Free energy of a sixteen-vertex model on the square lattice

Each edge of the infinite square lattice is empty (0) or carries a bond (1). A vertex has Boltzmann weight 3 with no bond; 2 with one bond, two bonds in line or four bonds; and is otherwise forbidden. Bound κ = lim Z^(1/N), where Z sums these weights on a rectangle of N vertices, with the outgoing edges free. The free energy per vertex is −kT ln κ.

Bounds are rounded outwards (lower ones down, upper ones up), and the gaps between them come from the printed numbers.

Let λₙ and μₙ be the growth factors of Z per row on an open strip and on a cylinder, with rows of n vertices. Building Z column by column instead uses a matrix S that is symmetric, because the weights are mirror symmetric. Rayleigh's principle for S, with half of a strip as trial vector, gives κ^(n−m) ≥ λₙ/λₘ for even m < n, and tr Sⁿ gives κⁿ ≤ μₙ for even n (Calkin–Wilf).

Each growth factor is the top eigenvalue of a transfer matrix T, in which a row stands for the n edges that lead to the next. Rows equivalent under spatial symmetry form one class. Entry (i, j) sums the weights of all rows of class j that can follow one of class i. Rows that are forbidden, or that nothing can follow, are left out.

With no vertices a row is one free edge, so λ₀ = 2.
Strip of 1, on 0, 1: T = [9 2; 2 4], so λ₁ = (13 + √41)/2 ≈ 9.7016.
Strip of 2, on 00, 01, 11: T = [41 20 4; 10 22 4; 4 8 8] has the characteristic factor x³ − 71x² + 1158x − 4592, so λ₂ ≈ 49.467.
Cylinder of 2, joined both ways round, on 00, 01, 11: T = [21 12 4; 6 14 4; 4 8 8] has the characteristic factor x³ − 43x² + 454x − 1264, so μ₂ ≈ 28.728.
Strip of 3, on 000, 001, 010, 011, 101, 111: T = [187 92 50 40 12 8; 46 94 20 28 20 8; 50 40 82 40 8 8; 20 28 20 44 8 8; 12 40 8 16 36 8; 8 16 8 16 8 16] maps (31, 12, 14, 6, 5, 3) to (7925, 3126, 3482, 1564, 1264, 736), so 736/3 ≤ λ₃ ≤ 1564/6. Numerically, λ₃ ≈ 255.86.
Cylinder of 3, on 000, 001, 011, 111: T = [95 78 36 8; 26 66 32 8; 12 32 36 8; 8 24 24 16] maps (15, 7, 4, 3) to (2139, 1004, 572, 432), so 2139/15 ≤ μ₃ ≤ 432/3. Numerically, μ₃ ≈ 142.96.
Strip of 4, on 0000, 0001, 0010, 0011, 0101, 0110, 0111, 1001, 1011, 1111: T = [853 420 460 184 120 100 80 52 48 16; 210 426 152 116 124 40 56 92 64 16; 230 152 474 132 132 100 80 24 40 16; 92 116 132 180 64 40 56 24 56 16; 60 124 132 64 180 40 56 40 56 16; 100 80 200 80 80 164 80 16 32 16; 40 56 80 56 56 40 88 16 32 16; 52 184 48 48 80 16 32 164 80 16; 24 64 40 56 56 16 32 40 88 16; 16 32 32 32 32 16 32 16 32 32] maps (288, 115, 128, 58, 52, 66, 31, 46, 24, 15) to (382620, 152486, 170296, 77564, 69308, 87448, 41472, 60976, 31792, 19936), so 31792/24 ≤ λ₄ ≤ 41472/31. Numerically, λ₄ ≈ 1329.0.
Cylinder of 4, on 0000, 0001, 0011, 0101, 0111, 1111: T = [433 472 208 72 96 16; 118 330 152 76 88 16; 52 152 148 48 80 16; 36 152 96 100 80 16; 24 88 80 40 88 16; 16 64 64 32 64 32] maps (28, 13, 7, 6, 4, 3) to (20580, 9514, 5124, 4624, 3016, 2272), so 9514/13 ≤ μ₄ ≤ 4624/6. Numerically, μ₄ ≈ 735.81.

Each eigenvalue lies between a Rayleigh quotient and the largest ratio (Tv)ᵢ/vᵢ of a positive vector (Collatz–Wielandt), and what follows uses those enclosures unrounded, or the exact values. The table skips some odd n, takes the best m, and gives the least gap so far in ln κ over the estimated entropy, Δ ≈ 0.807 per vertex.
n | m | κ ≥ | κ ≤ | gap/Δ | time
1 | 0 | 4.8507 | – | – | <0.01 s
2 | 0 | 4.9732 | 5.3599 | 9.3% | <0.01 s
3 | 2 | 5.1722 | – | 4.4% | <0.01 s
4 | 2 | 5.1832 | 5.2083 | 0.60% | <0.01 s
5 | 4 | 5.2006 | – | 0.18% | <0.01 s
6 | 4 | 5.2016 | 5.2037 | 0.050% | <0.01 s
8 | 6 | 5.20328 | 5.20347 | 0.0045% | <0.01 s
10 | 8 | 5.203436 | 5.203453 | 0.00040% | <0.01 s
12 | 10 | 5.2034503 | 5.2034518 | 3.6×10⁻⁵% | 0.03 s
14 | 12 | 5.203451541 | 5.203451664 | 2.9×10⁻⁶% | 0.1 s
15 | 14 | 5.203451644 | – | 4.8×10⁻⁷% | 0.1 s

Altogether 5.203451644 ≤ κ ≤ 5.203451664, so 1.6493221830 ≤ ln κ ≤ 1.6493221870. With all weights raised to the powers 1 ∓ 0.0002, μ₁₄ gives κ ≤ 5.202575335 and κ ≤ 5.204328153. As ln κ is convex in that power, chords to κ ≥ 5.203451644 bound its slope, the mean log weight per vertex: 0.842116 ≤ ⟨ln w⟩ ≤ 0.842168. So the entropy has 0.807154 ≤ ln κ − ⟨ln w⟩ ≤ 0.807207.